The magnetization curve of the spin-(½, 3/2) Heisenberg dimerized J₁–J₂ chain

Each cell n ∈ ℤ has spins aₙ and bₙ of lengths ½ and 3/2 (ħ = 1), and

H = H₀ − h Sᶻ_total, with H₀ = Σₙ [aₙ·bₙ + 0.5 bₙ·aₙ₊₁ + 2 (aₙ·aₙ₊₁ + bₙ·bₙ₊₁)].

Bound M, the ground state's Sᶻ per cell, for h ≥ 0.

Bounds on energies, M and h are rounded outwards (lower ones down, upper ones up). Widths come from the printed bounds.

Let e(h) be the ground-state energy per cell. At h = 8, the translates of

K = 1.1 a₂·b₂ − 0.1 a₃·b₃ + 0.6 b₁·a₂ − 0.1 b₂·a₃ + 2 a₂·a₃ + b₁·b₂ + b₂·b₃ − 6.9 aᶻ₂ − 1.1 aᶻ₃ − 1.9 bᶻ₁ − 4.6 bᶻ₂ − 1.5 bᶻ₃

add up to H. The lowest sectors of K begin at −11.679 for total Sᶻ = ½ (46 states), −12.111 for 3/2 (38), −12.154 for 5/2 (25) and −12.171 for 7/2 (13). So e(8) ≥ −12.171.

Below, L ≤ e comes in the same way from clusters of up to eight spins, with optimized weights. These are separate certificates, which are not printed, and L(8) = −12.009 improves on the bound from K. A matrix-product state with ⟨H₀⟩ ≤ ε and magnetization m (both rounded safely) gives e ≤ U = ε − hm, rounded up. Reversing all spins shows that M ≥ 0 for h > 0. A ground state at h is a trial state at h′, so (h′ − h)M ≤ U(h) − L(h′), and the best h′ on each side gives the last column. A cluster certificate proves M = 2 for h > 12.779.

h | ε | m | U | L | proved M
0 | −6.7948 | 0 | −6.7948 | −7.16101 | within ±0.28
1 | −6.7315 | 0.1157 | −6.8472 | −7.18 | 0 to 0.41
2 | −6.504 | 0.2664 | −7.0368 | −7.35 | 0 to 0.56
3 | −6.0863 | 0.4329 | −7.385 | −7.663 | 0.10 to 0.74
4 | −5.4435 | 0.6161 | −7.9079 | −8.155 | 0.27 to 0.93
5 | −4.5547 | 0.8136 | −8.6227 | −8.848 | 0.47 to 1.09
6 | −3.572 | 0.9928 | −9.5288 | −9.756 | 0.68 to 1.25
7 | −2.6135 | 1.1406 | −10.5977 | −10.784 | 0.87 to 1.35
8 | −1.6012 | 1.2756 | −11.806 | −12.009 | 1.02 to 1.49
9 | −0.4808 | 1.4074 | −13.1474 | −13.295 | 1.18 to 1.59
10 | 0.7759 | 1.5397 | −14.6211 | −14.783 | 1.32 to 1.71
11 | 2.1789 | 1.6733 | −16.2274 | −16.323 | 1.46 to 1.83
12 | 3.7634 | 1.811 | −17.9686 | −18.07 | 1.64 to 1.91
13 | 6.125 | 2 | −19.875 | −19.875 | 2

The trial magnetization rises at every step of this grid until it saturates.

At h = 6, the rows 4 and 8 give (−8.155 + 9.5288)/2 ≤ M ≤ (−9.5288 + 12.009)/2. That interval depends on the cluster (a run of sites in the order a₁, b₁, a₂, …) as follows. The row b₁…b₃ beats the −12.171 of K on the same cluster, because K has simple weights in place of the optimal ones.

best of up to three clusters of each length, by the sum of both L | L(4) | L(8) | M(6) | width, as a part of saturation | time
a₁…b₂ | −9.292 | −12.671 | 0.11 to 1.58 | 74% | 0.04 s
b₁…b₃ | −8.462 | −12.169 | 0.53 to 1.33 | 40% | 0.1 s
a₁…b₃ | −8.353 | −12.165 | 0.58 to 1.32 | 37% | 0.4 s
b₁…b₄ | −8.188 | −12.011 | 0.67 to 1.25 | 29% | 1 s
first table (up to 8 spins) | −8.155 | −12.009 | 0.68 to 1.25 | 29% | 3 s

The rounded table can't prove an exactly flat plateau, but it limits how wide one can be. A state of magnetization M has ⟨H₀⟩ ≥ L + hM for every row of the first table. To be a ground state it must lie at or below every trial energy, which is possible only between the fields listed here for chosen values of M.

M | ⟨H₀⟩ ≥ | lowest h | highest h
0 | −7.16101 | 0 | (−6.504 + 7.16101)/0.2664 ≤ 2.47
1 | −3.756 | (−3.756 + 5.4435)/(1 − 0.6161) ≥ 4.39 | (−1.6012 + 3.756)/(1.2756 − 1) ≤ 7.82